Anticommuting sets for the Majorana–Hubbard model on a graph of six sites and 13 bonds

The γᵢ are Hermitian, with γᵢγⱼ + γⱼγᵢ = 2δᵢⱼ, and act on 8 states, of both fermion parities. A string is a Hermitian product such as iγ₁γ₂, and squares to 1. Enclose the lowest eigenvalue E₀ of
  (a) H = −iγ₁γ₂ − iγ₁γ₃ − iγ₁γ₄ − iγ₁γ₅ − iγ₂γ₄ − iγ₂γ₅ − iγ₂γ₆ − iγ₃γ₄ − iγ₃γ₅ − iγ₃γ₆ − iγ₄γ₅ − iγ₄γ₆ − iγ₅γ₆ + 3γ₁γ₂γ₃γ₆
  (b) H = iγ₁γ₂ + iγ₁γ₃ + iγ₁γ₄ + iγ₁γ₅ + iγ₂γ₄ + iγ₂γ₅ + iγ₂γ₆ + iγ₃γ₄ + iγ₃γ₅ + iγ₃γ₆ + iγ₄γ₅ + iγ₄γ₆ + iγ₅γ₆ − 2γ₁γ₂γ₃γ₆

Bounds are rounded outwards (lower ones down, upper ones up). Percentages come from the rounded numbers as printed.

(a) Giving each term its own lowest eigenvalue, E₀ ≥ −16. These terms anticommute:
  iγ₁γ₂ with iγ₁γ₃, iγ₁γ₄, iγ₁γ₅, iγ₂γ₄, iγ₂γ₅, iγ₂γ₆
  iγ₁γ₃ with iγ₁γ₄, iγ₁γ₅, iγ₃γ₄, iγ₃γ₅, iγ₃γ₆
  iγ₁γ₄ with iγ₁γ₅, iγ₂γ₄, iγ₃γ₄, iγ₄γ₅, iγ₄γ₆, γ₁γ₂γ₃γ₆
  iγ₁γ₅ with iγ₂γ₅, iγ₃γ₅, iγ₄γ₅, iγ₅γ₆, γ₁γ₂γ₃γ₆
  iγ₂γ₄ with iγ₂γ₅, iγ₂γ₆, iγ₃γ₄, iγ₄γ₅, iγ₄γ₆, γ₁γ₂γ₃γ₆
  iγ₂γ₅ with iγ₂γ₆, iγ₃γ₅, iγ₄γ₅, iγ₅γ₆, γ₁γ₂γ₃γ₆
  iγ₂γ₆ with iγ₃γ₆, iγ₄γ₆, iγ₅γ₆
  iγ₃γ₄ with iγ₃γ₅, iγ₃γ₆, iγ₄γ₅, iγ₄γ₆, γ₁γ₂γ₃γ₆
  iγ₃γ₅ with iγ₃γ₆, iγ₄γ₅, iγ₅γ₆, γ₁γ₂γ₃γ₆
  iγ₃γ₆ with iγ₄γ₆, iγ₅γ₆
  iγ₄γ₅ with iγ₄γ₆, iγ₅γ₆
  iγ₄γ₆ with iγ₅γ₆, γ₁γ₂γ₃γ₆
  iγ₅γ₆ with γ₁γ₂γ₃γ₆
A sum Σ aP of mutually anticommuting strings squares to Σ a², so it is at least −√(Σ a²). Splitting the terms into such groups,
  −iγ₁γ₂ − iγ₁γ₃ ≥ −√(1 + 1) = −√2
  −iγ₁γ₄ − iγ₂γ₄ − iγ₃γ₄ − iγ₄γ₅ − iγ₄γ₆ ≥ −√(1 + 1 + 1 + 1 + 1) = −√5
  −iγ₁γ₅ − iγ₂γ₅ − iγ₃γ₅ + 3γ₁γ₂γ₃γ₆ − iγ₅γ₆ ≥ −√(1 + 1 + 1 + 9 + 1) = −√13
  −iγ₂γ₆ − iγ₃γ₆ ≥ −√(1 + 1) = −√2
and E₀ ≥ −2√2 − √5 − √13 ≥ −8.6701.

Putting a = ⟨P⟩ gives Σ⟨P⟩² ≤ 1 on any such set. These inequalities can be added with weights, even where the sets overlap. The weighted sets
  2 × {iγ₁γ₂, iγ₁γ₃, iγ₁γ₄, iγ₁γ₅}
  2 × {iγ₁γ₂, iγ₂γ₄, iγ₂γ₅, iγ₂γ₆}
  2 × {iγ₁γ₃, iγ₃γ₄, iγ₃γ₅, iγ₃γ₆}
  3 × {iγ₁γ₄, iγ₂γ₄, iγ₃γ₄, iγ₄γ₅, iγ₄γ₆}
  3 × {iγ₁γ₄, iγ₂γ₄, iγ₃γ₄, iγ₄γ₆, γ₁γ₂γ₃γ₆}
  6 × {iγ₁γ₅, iγ₂γ₅, iγ₃γ₅, iγ₅γ₆, γ₁γ₂γ₃γ₆}
  2 × {iγ₂γ₆, iγ₃γ₆, iγ₄γ₆, iγ₅γ₆}
add up to 4⟨iγ₁γ₂⟩² + 4⟨iγ₁γ₃⟩² + 8⟨iγ₁γ₄⟩² + 8⟨iγ₁γ₅⟩² + 8⟨iγ₂γ₄⟩² + 8⟨iγ₂γ₅⟩² + 4⟨iγ₂γ₆⟩² + 8⟨iγ₃γ₄⟩² + 8⟨iγ₃γ₅⟩² + 4⟨iγ₃γ₆⟩² + 3⟨iγ₄γ₅⟩² + 8⟨iγ₄γ₆⟩² + 8⟨iγ₅γ₆⟩² + 9⟨γ₁γ₂γ₃γ₆⟩² ≤ 20. By Cauchy–Schwarz, with each squared coupling divided by its coefficient in that sum,
  ⟨H⟩² ≤ 20·(1/4 + 1/4 + 1/8 + 1/8 + 1/8 + 1/8 + 1/4 + 1/8 + 1/8 + 1/4 + 1/3 + 1/8 + 1/8 + 9/9) = 200/3,
so E₀ ≥ −10√6/3 ≥ −8.1650.

For an upper bound, start from the state with iγ₁γ₂ = iγ₄γ₅ = iγ₃γ₆ = 1. With c = cos θ and s = sin θ, U = exp(iθG/2) has U†PU = cP + i·sPG if P anticommutes with G. Apply U in turn for
  G = iγ₃γ₅, c₁ = 12/13, s₁ = 5/13
  G = iγ₂γ₅, c₂ = 24/25, s₂ = 7/25
Only products of the fixed strings have nonzero means in the starting state, so ⟨iγ₁γ₂⟩ = c₂ = 24/25, ⟨iγ₁γ₃⟩ = ⟨iγ₁γ₄⟩ = ⟨iγ₂γ₅⟩ = ⟨iγ₃γ₅⟩ = ⟨iγ₄γ₆⟩ = 0, ⟨iγ₁γ₅⟩ = s₂ = 7/25, ⟨iγ₂γ₄⟩ = c₁s₂ = 84/325, ⟨iγ₂γ₆⟩ = −s₁s₂ = −7/65, ⟨iγ₃γ₄⟩ = s₁ = 5/13, ⟨iγ₃γ₆⟩ = c₁ = 12/13, ⟨iγ₄γ₅⟩ = c₁c₂ = 288/325, ⟨iγ₅γ₆⟩ = s₁c₂ = 24/65, ⟨γ₁γ₂γ₃γ₆⟩ = −c₁c₂ = −288/325. This gives ⟨H⟩ = −24/25 − 7/25 − 84/325 + 7/65 − 5/13 − 12/13 − 288/325 − 24/65 + 3·(−288/325) = −2149/325 ≤ −6.6123.

Hence −8.1650 ≤ E₀ ≤ −6.6123, a gap of 23% of the trial energy's depth below the spectrum's mean (at 0). Numerically (uncertified) E₀ ≈ −6.6332, so the lower bound has 99% of the slack. In the numerical ground state the sets have Σ⟨P⟩² ≈ 1.00, 1.00, 1.00, 1.00, 1.00, 1.00, 1.00. Equality in the bound would need, among other things, ⟨iγ₁γ₃⟩ ≈ 0.61, ⟨iγ₂γ₆⟩ ≈ 0.61 and ⟨iγ₁γ₄⟩ ≈ 0.31, where that state has −0.05, −0.05 and 0.00.

(b) Term by term, E₀ ≥ −15. Grouping the terms,
  iγ₁γ₂ + iγ₁γ₃ ≥ −√(1 + 1) = −√2
  iγ₁γ₄ + iγ₂γ₄ + iγ₃γ₄ + iγ₄γ₅ + iγ₄γ₆ ≥ −√(1 + 1 + 1 + 1 + 1) = −√5
  iγ₁γ₅ + iγ₂γ₅ + iγ₃γ₅ − 2γ₁γ₂γ₃γ₆ + iγ₅γ₆ ≥ −√(1 + 1 + 1 + 4 + 1) = −2√2
  iγ₂γ₆ + iγ₃γ₆ ≥ −√(1 + 1) = −√2
and E₀ ≥ −4√2 − √5 ≥ −7.8930.

The weighted sets
  2 × {iγ₁γ₂, iγ₁γ₃, iγ₁γ₄, iγ₁γ₅}
  2 × {iγ₁γ₂, iγ₂γ₄, iγ₂γ₅, iγ₂γ₆}
  2 × {iγ₁γ₃, iγ₃γ₄, iγ₃γ₅, iγ₃γ₆}
  3 × {iγ₁γ₄, iγ₂γ₄, iγ₃γ₄, iγ₄γ₅, iγ₄γ₆}
  2 × {iγ₁γ₄, iγ₂γ₄, iγ₃γ₄, iγ₄γ₆, γ₁γ₂γ₃γ₆}
  5 × {iγ₁γ₅, iγ₂γ₅, iγ₃γ₅, iγ₅γ₆, γ₁γ₂γ₃γ₆}
  2 × {iγ₂γ₆, iγ₃γ₆, iγ₄γ₆, iγ₅γ₆}
add up to 4⟨iγ₁γ₂⟩² + 4⟨iγ₁γ₃⟩² + 7⟨iγ₁γ₄⟩² + 7⟨iγ₁γ₅⟩² + 7⟨iγ₂γ₄⟩² + 7⟨iγ₂γ₅⟩² + 4⟨iγ₂γ₆⟩² + 7⟨iγ₃γ₄⟩² + 7⟨iγ₃γ₅⟩² + 4⟨iγ₃γ₆⟩² + 3⟨iγ₄γ₅⟩² + 7⟨iγ₄γ₆⟩² + 7⟨iγ₅γ₆⟩² + 7⟨γ₁γ₂γ₃γ₆⟩² ≤ 18. By Cauchy–Schwarz,
  ⟨H⟩² ≤ 18·(1/4 + 1/4 + 1/7 + 1/7 + 1/7 + 1/7 + 1/4 + 1/7 + 1/7 + 1/4 + 1/3 + 1/7 + 1/7 + 4/7) = 384/7,
so E₀ ≥ −8√42/7 ≥ −7.4066.

For an upper bound, start from the state with iγ₁γ₃ = iγ₄γ₅ = iγ₂γ₆ = −1. Apply U in turn for
  G = iγ₁γ₄, c₁ = 15/17, s₁ = −8/17
  G = iγ₄γ₆, c₂ = 24/25, s₂ = −7/25
Then ⟨iγ₁γ₂⟩ = ⟨iγ₁γ₄⟩ = ⟨iγ₂γ₅⟩ = ⟨iγ₃γ₅⟩ = ⟨iγ₄γ₆⟩ = 0, ⟨iγ₁γ₃⟩ = −c₁ = −15/17, ⟨iγ₁γ₅⟩ = s₁ = −8/17, ⟨iγ₂γ₄⟩ = s₂ = −7/25, ⟨iγ₂γ₆⟩ = −c₂ = −24/25, ⟨iγ₃γ₄⟩ = s₁c₂ = −192/425, ⟨iγ₃γ₆⟩ = s₁s₂ = 56/425, ⟨iγ₄γ₅⟩ = −c₁c₂ = −72/85, ⟨iγ₅γ₆⟩ = c₁s₂ = −21/85, ⟨γ₁γ₂γ₃γ₆⟩ = c₁c₂ = 72/85. This gives ⟨H⟩ = −15/17 − 8/17 − 7/25 − 24/25 − 192/425 + 56/425 − 72/85 − 21/85 − 2·(72/85) = −2423/425 ≤ −5.7011.

Hence −7.4066 ≤ E₀ ≤ −5.7011, a gap of 30% of the trial energy's depth below the spectrum's mean (at 0). Numerically E₀ ≈ −5.7446, so the lower bound has 97% of the slack. In the ground state the sets have Σ⟨P⟩² ≈ 1.00, 1.00, 1.00, 1.00, 1.00, 1.00, 1.00. Equality in the bound would need, among other things, ⟨iγ₁γ₂⟩ ≈ −0.61, ⟨iγ₃γ₆⟩ ≈ −0.61 and ⟨iγ₁γ₄⟩ ≈ −0.35, where that state has 0.06, 0.06 and 0.00.